One electron on the bare nuclei of C₃H₆O₂ (SMILES O/C=C/CO)

The 11 nuclei of C₃H₆O₂ are fixed by this idealized Z-matrix, in bohr and degrees:
O1
C2 O1 2.6
C3 C2 2.55 O1 124
C4 C3 2.8 C2 124 O1 180
O5 C4 2.7 C3 108 C2 −130
H6 O1 1.85 C2 109 C3 −5
H7 C2 2.05 O1 111 H6 175
H8 C3 2.05 C2 120 O1 0
H9 C4 2.05 C3 112 C2 −10
H10 C4 2.05 C3 110 C2 115
H11 O5 1.85 C4 107 C3 175
One nonrelativistic electron in ℝ³ has H = −½Δ − Σ Zᵢ/rᵢ in atomic units. We enclose the deepest levels of this ion, C₃H₆O₂³⁹⁺.

Bounds are rounded outwards (lower ones down, upper ones up). Percentages come from the printed numbers.

Near a nucleus Z, the other 10 attract by Φ + U₁ + U₂ + …, where the multipole Uₗ has the angular mean square (Mₗrˡ)²/(2l+1), so M₁ is the field. Its 1s level should be near e = −Z²/2 − Φ. Distances are shown rounded, but all sums use them unrounded.
O1: Φ = 6/2.6 + 6/4.55 + 6/7.15 + 8/8.76 + 1/1.85 + 1/3.84 + 1/5.04 + 1/7.60 + 1/8.26 + 1/10.4 ≈ 6.728, so e ≈ −38.728. The fields, 0.89 from C2, 0.29 from H6, 0.29 from C3, 0.12 from C4 and 6 more, combine to M₁ = 1.46; M₂ = 0.397 and M₃ = 0.189.
C2: Φ = 8/2.6 + 6/2.55 + 6/4.73 + 8/6.61 + 1/3.65 + 1/2.05 + 1/3.99 + 1/5.01 + 1/5.99 + 1/8.06 ≈ 9.413, so e ≈ −27.413. The fields, 1.2 from O1, 0.92 from C3, 0.27 from C4, 0.24 from H7 and 6 more, combine to M₁ = 0.908; M₂ = 0.646 and M₃ = 0.300.
C3: Φ = 8/4.55 + 6/2.55 + 6/2.8 + 8/4.45 + 1/4.65 + 1/4.09 + 1/2.05 + 1/4.04 + 1/3.996 + 1/6.04 ≈ 9.664, so e ≈ −27.664. The fields, 0.92 from C2, 0.77 from C4, 0.40 from O5, 0.39 from O1 and 6 more, combine to M₁ = 0.706; M₂ = 0.587 and M₃ = 0.243.
C4: Φ = 8/7.15 + 6/4.73 + 6/2.8 + 8/2.7 + 1/7.44 + 1/5.33 + 1/4.13 + 2×1/2.05 + 1/3.69 ≈ 9.306, so e ≈ −27.306. The fields, 1.1 from O5, 0.77 from C3, 0.27 from C2, 0.24 from H9 and 6 more, combine to M₁ = 1.05; M₂ = 0.326 and M₃ = 0.284.
O5: Φ = 8/8.76 + 6/6.61 + 6/4.45 + 6/2.7 + 1/8.70 + 1/7.40 + 1/4.95 + 1/3.88 + 1/3.81 + 1/1.85 ≈ 6.905, so e ≈ −38.905. The fields, 0.82 from C4, 0.30 from C3, 0.29 from H11, 0.14 from C2 and 6 more, combine to M₁ = 1.33; M₂ = 0.381 and M₃ = 0.167.

Cutting space into disjoint balls and their exterior, with Neumann conditions, lowers every level. For a nucleus alone in a ball of radius d, the slopes of hydrogen's regular s and p solutions at Zd give floors, in units of Z²: O (d = 1.1) has its first two levels above −0.501×64 and −0.151×64; C (d = 0.9) has its first two levels above −0.504×36 and −0.183×36; H (d = 0.5) has no level under −3.056. In C3's ball the others attract by at most Σ Z/(distance − 0.9) ≈ 8/3.65 + 6/1.65 + 6/1.9 + 8/3.55 + 1/3.75 + 1/3.19 + 1/1.15 + 1/3.14 + 1/3.10 + 1/5.14, which rounds up to 13.6. The exterior's potential is harmonic, so it is lowest on some ball's surface. For each ball, here are that attraction, the floors under its first two levels, and the floor under the potential on its surface.
ball | others | first | second | surface
O1 | 10.2 | −42.3 | −19.9 | −17.5
C2 | 13.5 | −31.7 | −20.1 | −20.2
C3 | 13.6 | −31.8 | −20.2 | −20.3
C4 | 13.3 | −31.5 | −19.9 | −20.0
O5 | 10.3 | −42.4 | −20.0 | −17.6
H6 (the worst H) | 12.0 | −15.1 | – | −14.0
So at most 5 levels lie under ρ = −20.3, set by C3's surface, and the ground energy is at least −42.4, against −800 for the united atom.

With that count, Temple's lower bound lies about σ²/(−20.3 − e) under the energy of a trial function with variance σ². A plain 1s has σ² ≈ M₁²/Z² + 9M₂²/2Z⁴ + 45M₃²/Z⁶. The factor 1 + Σ Uₗ(1/(lZ²) + r/((l+1)Z)), over l ≤ L, cancels those multipoles and gains about 9M₁²/4Z⁴ + 15M₂²/2Z⁶ + 525M₃²/8Z⁸.
O1: σ² ≈ 1.46²/64 + 0.397²/910 + 0.189²/5825 ≈ 0.033, and with every remainder bounded it is at most 0.034, costing 0.034/18.4 = 0.0018. Polarizing gains 0.0012 + 4.5×10⁻⁶ + 1.4×10⁻⁷, and leaves σ² ≤ 0.00024, 2.0×10⁻⁵, 1.2×10⁻⁵ for L = 1, 2, 3.
C2: σ² ≈ 0.908²/36 + 0.646²/288 + 0.300²/1037 ≈ 0.024, and with every remainder bounded it is at most 0.025, costing 0.025/7.11 = 0.0035. Polarizing gains 0.0014 + 6.7×10⁻⁵ + 3.5×10⁻⁶, and leaves σ² ≤ 0.0017, 0.00016, 3.5×10⁻⁵ for L = 1, 2, 3.
C3: σ² ≈ 0.706²/36 + 0.587²/288 + 0.243²/1037 ≈ 0.015, and with every remainder bounded it is at most 0.016, costing 0.016/7.36 = 0.0022. Polarizing gains 0.00087 + 5.5×10⁻⁵ + 2.3×10⁻⁶, and leaves σ² ≤ 0.0014, 9.4×10⁻⁵, 1.6×10⁻⁵ for L = 1, 2, 3.
C4: σ² ≈ 1.05²/36 + 0.326²/288 + 0.284²/1037 ≈ 0.031, and with every remainder bounded it is at most 0.032, costing 0.032/7.01 = 0.0046. Polarizing gains 0.0019 + 1.7×10⁻⁵ + 3.2×10⁻⁶, and leaves σ² ≤ 0.00053, 0.00015, 4.7×10⁻⁵ for L = 1, 2, 3.
O5: σ² ≈ 1.33²/64 + 0.381²/910 + 0.167²/5825 ≈ 0.028, and with every remainder bounded it is at most 0.028, costing 0.028/18.6 = 0.0015. Polarizing gains 0.00097 + 4.2×10⁻⁶ + 1.1×10⁻⁷, and leaves σ² ≤ 0.00022, 1.5×10⁻⁵, 8.1×10⁻⁶ for L = 1, 2, 3.

Lehmann's method treats the 5 functions together: if (H−λ)(H−ρ) is negative on the span of m of them, m levels lie between λ and ρ. Terms between sites are bounded by Cauchy–Schwarz. This and Ritz's upper bounds take 0.6 s of interval arithmetic. The table has each level's enclosure without polarization, its widths before rounding as L grows, and the best enclosure.
level | near | L=0 | widths at L=1, 2, 3 | best | width/Φ
1 | O5 | [−38.9064, −38.9048] | 1×10⁻⁵, 7×10⁻⁷, 4×10⁻⁷ | [−38.9058016, −38.9058012] | 6×10⁻⁶%
2 | O1 | [−38.7299, −38.7279] | 1×10⁻⁵, 1×10⁻⁶, 6×10⁻⁷ | [−38.7291544, −38.7291537] | 1×10⁻⁵%
3 | C3 | [−27.6660, −27.6638] | 0.0002, 2×10⁻⁵, 6×10⁻⁶ | [−27.664747, −27.664740] | 7×10⁻⁵%
4 | C2 | [−27.4170, −27.4134] | 0.0002, 3×10⁻⁵, 9×10⁻⁶ | [−27.414959, −27.414949] | 0.0001%
5 | C4 | [−27.3101, −27.3056] | 8×10⁻⁵, 2×10⁻⁵, 7×10⁻⁶ | [−27.307539, −27.307530] | 0.0001%

The O levels spread over at least 0.176, from O5 up to O1. The C levels spread over at least 0.357, from C3 up to C4. To more digits C4's e is in [−27.3056095, −27.3056094], so level 5 lies between 0.00192 and 0.00193 below it. The balls' −42.4 was 9.0% too low.